Handy–Bessis bounds for the potential 2x⁴ + 10x on −1 < x < 1

A particle is held in −1 < x < 1 by hard walls, where ψ = 0. It has H = ½p² + V, with V = 2x⁴ + 10x and ħ = m = 1. Bound the lowest level, E₀.

Bounds, including derived ones, are rounded outwards (lower ones down, upper ones up). Widths and widening factors come from the printed numbers.

The lowest state has no node, so μₜ = ∫xᵗψ dx are the moments of a positive measure. For a test function h, (H − E)h = R with
  R = −0.5h″ + (2x⁴ + 10x − E)h.
At E = E₀, ∫Rψ dx = −σ₋h(−1) − σ₊h(1), where σ₋ = 0.5|ψ′| at x = −1 and σ₊ = 0.5|ψ′| at x = 1. Taking h = xᵗ gives
  2μₜ₊₄ + 10μₜ₊₁ − Eμₜ − 0.5t(t − 1)μₜ₋₂ + σ₋·(−1)ᵗ + σ₊ = 0
With μ₀ = 1, in terms of E, μ₁, μ₂, μ₃, μ₄ and μ₅,
  σ₊ = 0.5E − 5μ₁ + 0.5Eμ₁ − 5μ₂ − μ₄ − μ₅
  σ₋ = 0.5E − 5μ₁ − 0.5Eμ₁ + 5μ₂ − μ₄ + μ₅
  μ₆ = 0.5 − 0.5E + 5μ₁ + 0.5Eμ₂ − 5μ₃ + μ₄
  μ₇ = 1.5μ₁ − 0.5Eμ₁ + 5μ₂ + 0.5Eμ₃ − 5μ₄ + μ₅

Their Hankel matrix must be positive, also when weighted by 1 − x². For instance,
  μ₄μ₆ − μ₅² = 0.5μ₄ − 0.5Eμ₄ + 5μ₁μ₄ + 0.5Eμ₂μ₄ − 5μ₃μ₄ + μ₄² − μ₅² ≥ 0
Where that fails, some h has R > 0 and is not negative at a wall, which the integral above forbids at E₀. At E = −2.5,
  h = −x⁴ + 20x³ − 13x + 8.2
  h″ = −12x² + 120x
  R = −2x⁸ + 40x⁷ − 36x⁵ + 213.9x⁴ + 50x³ − 124x² − 10.5x + 20.5
R is positive for −1 < x < 1, with minimum 0.72 at x ≈ −0.595. As h > 0 too, the local energy E + R/h exceeds E, and E₀ > −2.5 (Barta).
At E = −1.3,
  h = −x⁸ − 1.3x⁷ + 3x⁶ + 1.3x⁵ − 4.3x⁴ + 2.4x³ + 1.3x² − 2.37x + 1.032
  h″ = −56x⁶ − 54.6x⁵ + 90x⁴ + 26x³ − 51.6x² + 14.4x + 2.6
  R = −2x¹² − 2.6x¹¹ + 6x¹⁰ − 7.4x⁹ − 22.9x⁸ + 33.11x⁷ + 47.5x⁶ − 18.75x⁵ − 24.526x⁴ + 3.12x³ + 3.79x² + 0.039x + 0.0416
R is positive for −1 < x < 1, with minimum 0.0081 at x ≈ −0.590. Also h > 0, so E₀ > −1.3.
At E = −1,
  h = −x⁶ + 1.84x⁴ − x³ − 0.46x² + 1.02x − 0.359
  h″ = −30x⁴ + 22.08x² − 6x − 0.92
  R = −2x¹⁰ + 3.68x⁸ − 12x⁷ − 1.92x⁶ + 20.44x⁵ + 6.122x⁴ − 5.6x³ − 1.3x² + 0.43x + 0.101
R is positive for −1 < x < 1, with minimum 0.0039 at x ≈ −0.258. Here h(−1) = 0.001 and h(1) = 0.041, and h changes sign at x ≈ 0.481 and just inside the wall. Kept only where h < 0, so that hR < 0, the test function is a trial state of energy below E, so E₀ < −1.
At E = −1.07,
  h = x⁸ + 4x⁷ − 13x⁶ − 3x⁵ + 25x⁴ − 15.7x³ − 7.1x² + 14.75x − 5.845
  h″ = 56x⁶ + 168x⁵ − 390x⁴ − 60x³ + 300x² − 94.2x − 14.2
  R = 2x¹² + 8x¹¹ − 26x¹⁰ + 4x⁹ + 91.07x⁸ − 157.12x⁷ − 86.11x⁶ + 192.29x⁵ + 53.06x⁴ − 57.799x³ − 10.097x² + 4.4325x + 0.84585
R is positive for −1 < x < 1, with minimum 0.013 at x ≈ −0.234. Here h(−1) = 0.005 and h(1) = 0.105, and h changes sign at x ≈ 0.709 and just inside the wall, so E₀ < −1.07.
The table has the best bounds found as more moments are used, each with an exactly checked h. Diagonalization guides the search for E. The interval's width is relative to the first excitation energy, E₁ − E₀ ≈ 6.52.

moments up to | matrix size | E₀ | width | seconds
x⁴ | 3 | ≥ −8.1 | — | 0.05
x⁶ | 4 | ≥ −4.7 | — | 0.06
x⁸ | 5 | [−2.2, 3.6] | 0.89 | 0.08
x¹⁰ | 6 | [−1.43, −1.03] | 0.061 | 0.09
x¹² | 7 | [−1.27, −1.10] | 0.026 | 0.09
x¹⁴ | 8 | [−1.196, −1.179] | 0.0026 | 0.1
x¹⁶ | 9 | [−1.18943, −1.18864] | 1.2×10⁻⁴ | 0.1
x²⁰ | 11 | [−1.188977, −1.188963] | 2.1×10⁻⁶ | 0.2
x²⁴ | 13 | [−1.18897089, −1.18897079] | 1.5×10⁻⁸ | 0.3

With moments up to x¹⁰: without the matrix weighted by 1 − x², only E₀ ≥ −6.4 is found. Leaving out the sign of σ₋ and σ₊ widens the interval to [−1.47, −1.03], by a factor of 1.10.

E₀ is concave in the coefficient of x⁴ in V, with slope ⟨x⁴⟩. The same method gives E₀ ≥ −1.2466842 at 1.4 and E₀ ≥ −1.1323036 at 2.6. The chords to E₀ ≤ −1.18897079 at 2 put ⟨x⁴⟩ in [0.0944, 0.0962], and diagonalization gives 0.0953.

Let E* be the lowest level for V = x⁴ + 10x. With test functions h,
  R = −0.5h″ + (x⁴ + 10x − E)h
  μₜ₊₄ + 10μₜ₊₁ − Eμₜ − 0.5t(t − 1)μₜ₋₂ + σ₋·(−1)ᵗ + σ₊ = 0
  σ₊ = 0.5E − 5μ₁ + 0.5Eμ₁ − 5μ₂ − 0.5μ₄ − 0.5μ₅
  σ₋ = 0.5E − 5μ₁ − 0.5Eμ₁ + 5μ₂ − 0.5μ₄ + 0.5μ₅
  μ₆ = 1 − E + 10μ₁ + Eμ₂ − 10μ₃ + μ₄
At E = −1.6,
  h = x⁶ − 2x⁴ + 1.5x³ + 0.8x² − 1.15x + 0.555
  h″ = 30x⁴ − 24x² + 9x + 1.6
  R = x¹⁰ − 2x⁸ + 11.5x⁷ + 2.4x⁶ − 21.15x⁵ − 2.645x⁴ + 10.4x³ + 1.78x² − 0.79x + 0.088
R is positive for −1 < x < 1, with minimum 0.020 at x ≈ −0.591. Also h > 0, so E* > −1.6.
At E = −1.1,
  h = −x⁶ + 1.94x⁴ − x³ − 0.57x² + 1.02x − 0.3496
  h″ = −30x⁴ + 23.28x² − 6x − 1.14
  R = −x¹⁰ + 1.94x⁸ − 11x⁷ − 1.67x⁶ + 20.42x⁵ + 6.7844x⁴ − 6.8x³ − 2.067x² + 0.626x + 0.18544
R is positive for −1 < x < 1, with minimum 0.0011 at x ≈ −0.317. Here h(−1) = 0.0004 and h(1) = 0.0404, and h changes sign at x ≈ 0.503 and just inside the wall, so E* < −1.1.
Moments up to x²⁴ put E* in [−1.28574996, −1.28574991], and E* − E₀ in [−0.09677917, −0.09677902].